Bounds from concavity in the pair-hopping model on the dimerized zigzag ladder at n = 1

Spin-½ electrons move on an infinite one-dimensional lattice with sites A and B in each cell. Each cell's bonds, with the far end's cell offset in brackets, are of three types:
  α (strong): A–B, with t = 1, W = −2
  β (weak): B–A(1), with t = 0.8, W = −1.28
  γ (second neighbours): A–A(1), B–B(1), with t = −0.5, W = −0.5
Each site has four bonds.

  H = Σ_bonds [−t T_ij − W P_ij],

with T_ij = Σ_σ (c†_iσ c_jσ + h.c.), n_i = n_i↑ + n_i↓ and P_ij = c†_i↑ c†_i↓ c_j↓ c_j↑ + h.c. There is n = 1 electron per site, and e is the ground-state energy per site. Let x = 0.8 be the hopping on the β bonds. What do energy bounds at other values of x prove about w = ⟨∂H/∂x⟩ per site, in any ground state at x = 0.8?

Bounds on e and w are rounded outwards (lower ones down, upper ones up), and a tiny safety margin can shift even round values. Gaps come from the printed numbers.

Here w = −0.5⟨T_ij on β bonds⟩, averaged over equivalent terms. The ground state at x = 0.8 is a trial state at any other x, so e(x) ≤ e(0.8) + (x − 0.8)w. A lower bound at a larger x therefore limits w from below, and one at a smaller x from above.

Lower bounds come from Anderson's argument. In a symmetry-averaged state equivalent terms have equal means, so one cell of H − μ Σ n_i has the same mean as any cluster operator h with the same total coefficient for each type of term. That mean is at least the lowest level of h over all particle numbers. All sites are equivalent. The coefficients are optimized on the sites A0 B0 A1 B1, and then on A0 B0 A1 B1 A2 B2 A3 B3, there with T_ij and S_i·S_j allowed on further pairs (S_i the spin at i), in 9 s a point. Sites are named by position, so B1 is site B of cell 1. Upper bounds are from matrix-product states of bond dimension up to 56. The gap between the two is given relative to the energy that the upper bound gains over uncorrelated sites, filled at random. These have energy 0.

At x = 0.8, with sites numbered from 1 as listed, the coefficients on four sites, at μ = 0, round to
  h = −(T_12 + T_34)/2 − 0.8 T_23 + (T_13 + T_24)/2 + 2(P_12 + P_34)/2 + 1.28 P_23 + (P_13 + P_24)/2 − 0.13(n_1 + n_4)/2 + 0.13(n_2 + n_3)/2.
With 0, 1, 2, … electrons the lowest levels are about 0.00, −0.74, −2.08, −2.37, −2.768, −2.58, −2.59, −1.50, 0.00. The proved minimum gives e ≥ −2.7681/2 ≥ −1.3841.

At x = 1.6, the coefficients on four sites, at μ = −0.18, round to
  h = −(T_12 + T_34)/2 − 1.6 T_23 + (T_13 + T_24)/2 + 2(P_12 + P_34)/2 + 1.28 P_23 + (P_13 + P_24)/2 − 0.18(n_1 + n_4)/2 + 0.54(n_2 + n_3)/2.
The levels are about 0.00, −1.33, −2.56, −2.97, −3.419, −3.25, −3.406, −1.57, 0.72. The proved minimum gives e ≥ [−3.4194 − 0.18 × 2]/2 = −1.8897.

The table's other lower bounds, including all those on 8 sites, come from separate certificates that are not shown. Unless stated otherwise, what follows uses the better lower bound in each row.
x | lower bound, 4 sites | lower bound, 8 sites | upper bound | gap
0 | −1.2104 | −1.0969 | – | –
0.2 | −1.2147 | −1.1015 | – | –
0.4 | −1.2284 | −1.1179 | −1.1014 | 1.5%
0.6 | −1.2953 | −1.1516 | – | –
0.8 | −1.3841 | −1.2031 | −1.1770 | 2.2%
1.2 | −1.6126 | −1.3621 | – | –
1.6 | −1.8897 | −1.6086 | −1.5672 | 2.6%
2.4 | −2.5298 | −2.2780 | – | –
3.2 | −3.2331 | −3.0241 | – | –

The chords from x = 0.8 are:
  to 0: w ≤ (−1.1770 + 1.0969)/0.8 ≤ −0.100
  to 0.2: w ≤ (−1.1770 + 1.1015)/0.6 ≤ −0.125
  to 0.4: w ≤ (−1.1770 + 1.1179)/0.4 ≤ −0.147
  to 0.6: w ≤ (−1.1770 + 1.1516)/0.2 ≤ −0.127
  to 1.2: w ≥ (−1.3621 + 1.1770)/0.4 ≥ −0.463
  to 1.6: w ≥ (−1.6086 + 1.1770)/0.8 ≥ −0.540
  to 2.4: w ≥ (−2.2780 + 1.1770)/1.6 ≥ −0.689
  to 3.2: w ≥ (−3.0241 + 1.1770)/2.4 ≥ −0.770
So −0.463 ≤ w ≤ −0.147, from x = 1.2 and 0.4. The trial state has −0.274 (uncertified). With four sites the range is −0.846 to 0.042. The short chord to 0.6 is not the best, and over so small a step the gap 0.0261 amounts to 0.13 in w.

At x = 0.4 the best chords go to 0.6 and 0: w ≥ (−1.1516 + 1.1014)/0.2 ≥ −0.251 and w ≤ (−1.1014 + 1.0969)/0.4 ≤ −0.011, against −0.108 in the trial state.
At x = 1.6 the best chords go to 2.4 and 1.2: w ≥ (−2.2780 + 1.5672)/0.8 ≥ −0.889 and w ≤ (−1.5672 + 1.3621)/0.4 ≤ −0.512, against −0.799 in the trial state.
Thus w falls by at least 0.261 from x = 0.4 to 1.6. Concavity also fills in the table: e(1) is at least the average of −1.2031 and −1.3621, so at least −1.2826, and at most −1.1770 + 0.2 × (−0.147) ≤ −1.2064.